Second-order bounds on the π population of F12 in hexafluorobenzene

Hexafluorobenzene, C₆F₆, has the SMILES Fc1c(F)c(F)c(F)c(F)c1F, whose order numbers its heavy atoms. It is held planar, with these (y, z) in Å and their images under y → −y and z → −z: F1 (0, 2.73), C2 (0, 1.39), C3 (−1.21, 0.70), F4 (−2.36, 1.37). Ĥ is the Coulomb Hamiltonian of 16 of its 18 valence π electrons (74 electrons in all are frozen) in 11 orbitals: π₂² π₃² π₄² π₅² π₆² π₇² π₈² π₉² of Hartree–Fock (RHF) in 6-31G, and the 3 virtual π combinations closest to the STO-3G space. Its rounded integrals define a finite-basis problem, not the continuum one. Energies are in Eh, with totals counted from E(RHF) = −823.488 Eh. The Fock levels are π₂ −0.762, π₃ −0.759 (25% each on F1 and F8), π₄ −0.736, π₅ −0.733 (32% each on F1 and F8), π₆ −0.727 (18% each on F1 and F8), π₇ −0.557, π₈ −0.414 (27% each on C2 and C7), π₉ −0.411, π₁₀ 0.117, π₁₁ 0.120 (31% each on C2 and C7) and π₁₂ 0.341. Percentages are uncertified weights of orbitals on atoms and, below, of vectors in excitations i → a of the RHF determinant (only the largest are listed).

ψ is the lowest of 2335 ¹Ag states (in D₂h), and A is the π population of F12, the number of electrons in its atomic orbital, averaged over its D₂h images. Operators are projected on these states. Atomic orbitals are the valence STO-3G functions, projected on all valence π orbitals, inactive ones included, and Löwdin-orthogonalized. Enclose ⟨A⟩ in ψ with a width quadratic in the error of the trial states φ: configuration interaction truncated by excitation rank. A sharp floor under the second level may be used. Bounds are rounded outwards. Widths are taken from the printed bounds; other table entries, intermediate steps and diagnostics use unrounded values.

As exceptions, shares of the width and ratios quoted in the text come from the printed numbers. The bound s on the sine of φ's angle to ψ is rounded up.

The one-electron matrix of A has the rounded eigenvalues 0 (×7), 0.142, 0.25 (×3), and the frozen electrons add 0.215. Filling the unrounded ones from either end with 8 pairs gives A₋ = 0.5 ≤ A ≤ A₊ = 2. The second ¹Ag level (33% π₇ → π₁₁), rounded down, is β = 0.281. A verified Cholesky factorization of Ĥ − β plus a rank-one term proves that only ψ lies below it (this step needs the whole matrix, and is not timed below). Let E and a be the means in φ, r = (Ĥ − E)φ, σ = ‖r‖ and f = (A − a)φ. By Temple and Eckart, the sine of φ's angle to ψ is at most s = σ/√(σ² + (β − E)²).

For x ⊥ φ, subtracting [Ĥ, |x⟩⟨φ| − |φ⟩⟨x|] from A leaves ⟨A⟩ unchanged since ψ is an eigenstate (the hypervirial theorem). In φ, the mean becomes a′ = a − 2⟨r, x⟩ and the spread ρ = ‖f − Kx‖, where K is Ĥ − E projected off φ. Splitting ψ along and across φ then puts ⟨A⟩ between a′ ∓ 2sρ + s²(A∓ − a′ ∓ 2σ‖x‖), and solving Kx ≈ f removes the term linear in s.

CISDTQ has E = −0.0710 and σ = 0.009157, so s = 0.009157/√(0.009157² + 0.3520²) ≈ 0.0261. It has a = 1.93583, ‖f‖ = 0.1156 and ⟨r, f⟩ = −1.99×10⁻⁶. On f, K has mean 0.65298 and root mean square 0.66503, so the best multiple is x = (0.65298/0.66503²) f = 1.48 f, with ρ = 0.1156×√(1 − (0.65298/0.66503)²) ≈ 0.0219. With x minimizing ρ among m vectors f, Kf, …:
m | ms | ρ | ‖x‖ | a′ | 2sρ | lower | upper
0 | – | 0.116 | 0 | 1.93583 | 0.00601 | 1.928 | 1.942
1 | 12 | 0.0219 | 0.171 | 1.93584 | 0.00114 | 1.9337 | 1.9371
2 | 21 | 0.00973 | 0.180 | 1.93582 | 0.000506 | 1.9343 | 1.9364
4 | 34 | 0.00317 | 0.183 | 1.93583 | 0.000165 | 1.9346 | 1.9361
8 | 47 | 0.000593 | 0.184 | 1.93583 | 3.09×10⁻⁵ | 1.9348 | 1.9360
16 | 68 | 1.08×10⁻⁵ | 0.184 | 1.93583 | 5.63×10⁻⁷ | 1.9348 | 1.9359

At m = 8 the bounds are 1.93583 − 3.09×10⁻⁵ − 0.000676×(1.436 + 0.0034) and 1.93583 + 3.09×10⁻⁵ + 0.000676×(0.064 + 0.0034). The two terms in ρ are then 5.2% of the width, against 86% at m = 0. The last x is 55% π₄ → π₁₀, 11% π₆ → π₁₂ and 8.9% π₇ → π₁₁, and its largest contributions to a′ − a are −6.3×10⁻⁶ (π₇² π₈² π₉² → π₁₀² π₁₁² π₁₂²), 5.2×10⁻⁶ (π₄ π₇ π₈² π₉ → π₁₀² π₁₁² π₁₂) and −1.8×10⁻⁶ (π₆ π₈² π₉² → π₁₀² π₁₁² π₁₂).

Diagonalization gives 1.93583, from which these errors are counted. Each row uses the first m within 15% of its best width, and the last column divides its width by 0.00278, the distance from RHF's 1.93861 to the uncertified true 1.93583 (A₋ or A₊ marks a bound no better than that):
φ | dimension | σ | s | error of a | of the last a′ | width at m = 0 | m used | lower | upper | relative width
RHF | 1 | 0.232 | 0.638 | 0.0028 | 0.0017 | 0.80 | 1 | 1.26 | A₊ | 270
CISD | 92 | 0.0784 | 0.220 | 0.00031 | 0.00015 | 0.19 | 2 | 1.859 | 1.947 | 32
CISDT | 442 | 0.0695 | 0.196 | 0.00033 | 0.00012 | 0.16 | 4 | 1.878 | 1.941 | 23
CISDTQ | 1261 | 0.00916 | 0.0261 | 4.1×10⁻⁶ | 1.8×10⁻⁶ | 0.014 | 8 | 1.9348 | 1.9360 | 0.43
CISDTQ5 | 2017 | 0.00859 | 0.0245 | 7.8×10⁻⁶ | 1.4×10⁻⁶ | 0.013 | 8 | 1.93494 | 1.93590 | 0.35

From CISD to CISDTQ5, s falls 9.0-fold, the plain width 15-fold and the corrected one 92-fold. The RHF value, 1.938608, is first excluded by CISDTQ, and CISDTQ5 proves that correlation in this space lowers ⟨A⟩ by 0.00270 to 0.00367. Of the uncertified shift, −0.00278, changes of occupation (chiefly π₈ −0.085, π₉ −0.087, π₁₀ +0.091, π₁₁ +0.089 and π₁₂ +0.032) supply −0.00632. The other 0.00354 is off-diagonal, A_pq times the density matrix, with its largest terms from π₂–π₉ (2×0.0977×0.0169 ≈ 0.0033) and π₃–π₈ (2×0.0357×0.0169 ≈ 0.0012).